Two electrons in a triple well, in one dimension

Two electrons (ħ = m = 1) move in the continuum on the whole line, in the potential v(x) = −4 exp(−(x + 3)²) − 4 exp(−x²) − 3 exp(−(x − 3)²). They have the softened Coulomb repulsion w(r) = 2/√(r² + 0.25). E is the lowest singlet, and E′ the lowest triplet.

Bounds, including those on v and orbital energies, are rounded outwards (lower ones down, upper ones up). Gaps come from the printed numbers.

Cutting the line at ±7 with Neumann conditions can only lower E, and v ≥ −0.001 outside. With one or two electrons out there, their repulsion dropped and the rest bounded as below, the energy is at least −2.818 − 0.001 = −2.819 or −2 × 0.001 = −0.002. So a lower bound for |x| < 7 holds on the whole line, up to −2.819.

Inside the cuts, orbitals 1 to 5 have energies of at least −2.818, −2.759, −1.978, −1.029, −0.664. Dropping w gives E ≥ −2 × 2.818 = −5.636.

A preliminary trial state gives E ≤ −4.89. Bazley's inequality w ≥ P[P(w + c)⁻¹P]⁻¹P − c holds for any projection P and shift c > 0. If P keeps the orbital products with energy under the cutoff −4.89 + c, all others stay at or above −4.89, and a finite matrix gives the bound. For the orbitals (1,1) alone, ⟨w⟩ ≈ 1.774 would become 1/0.5095 − 0.7 ≈ 1.263 at c = 0.7. The cutoff −4.19 keeps five singlets and gives −4.899. The final trial state's main configurations in the first eight orbitals have these uncertified weights.
orbitals | energy | in that matrix's lowest state | in the final trial state
(1,1) | −2 × 2.818 = −5.636 | 0.5150 | 0.5114
(2,2) | −2 × 2.759 = −5.518 | 0.4660 | 0.4611
(1,2) | −2.818 − 2.759 = −5.577 | 0.0170 | 0.0169
(1,4) | −2.818 − 1.029 = −3.847 | left out | 0.0068
(1,3) | −2.818 − 1.978 = −4.796 | 0.0012 | 0.0013
(2,5) | −2.759 − 0.664 = −3.423 | left out | 0.0011
(2,3) | −2.759 − 1.978 = −4.737 | 0.0007 | 0.0008
all others | – | 0.0001 | 0.0006

Rayleigh–Ritz with walls at ±7 gives upper bounds, and gaps are relative to w's effect, 0.743.
c | cutoff | Neumann states | lower | upper | gap | time
0.7 | −4.19 | 5 | −4.899 | −4.872 | 3.6% | 20 ms
2 | −2.89 | 13 | −4.89275 | −4.89205 | 0.094% | 20 ms
5 | 0.11 | 50 | −4.892580 | −4.892562 | 0.0024% | 30 ms
So −4.892580 ≤ E ≤ −4.892562. Removing one electron leaves one electron in [−2.81754, −2.81753], costing 2.075022 to 2.075050.

The same method encloses the other state.
state | bound without w (inside the cuts) | main orbitals and weight | lower | upper | minus E
lowest triplet | −5.577 | (1,2), 99% | −4.8917004 | −4.8916950 | [0.0008616, 0.0008850]

Other repulsions give:
w | E | E′ − E
0.2/√(r² + 0.25) | [−5.52099, −5.52098] | [0.01545, 0.01548]
0.5/√(r² + 0.25) | [−5.40748, −5.40746] | [0.00627, 0.00630]
1/√(r² + 0.25) | [−5.23193, −5.23192] | [0.00271, 0.00273]
3/√(r² + 0.25) | [−4.56260, −4.56258] | [0.00034, 0.00037]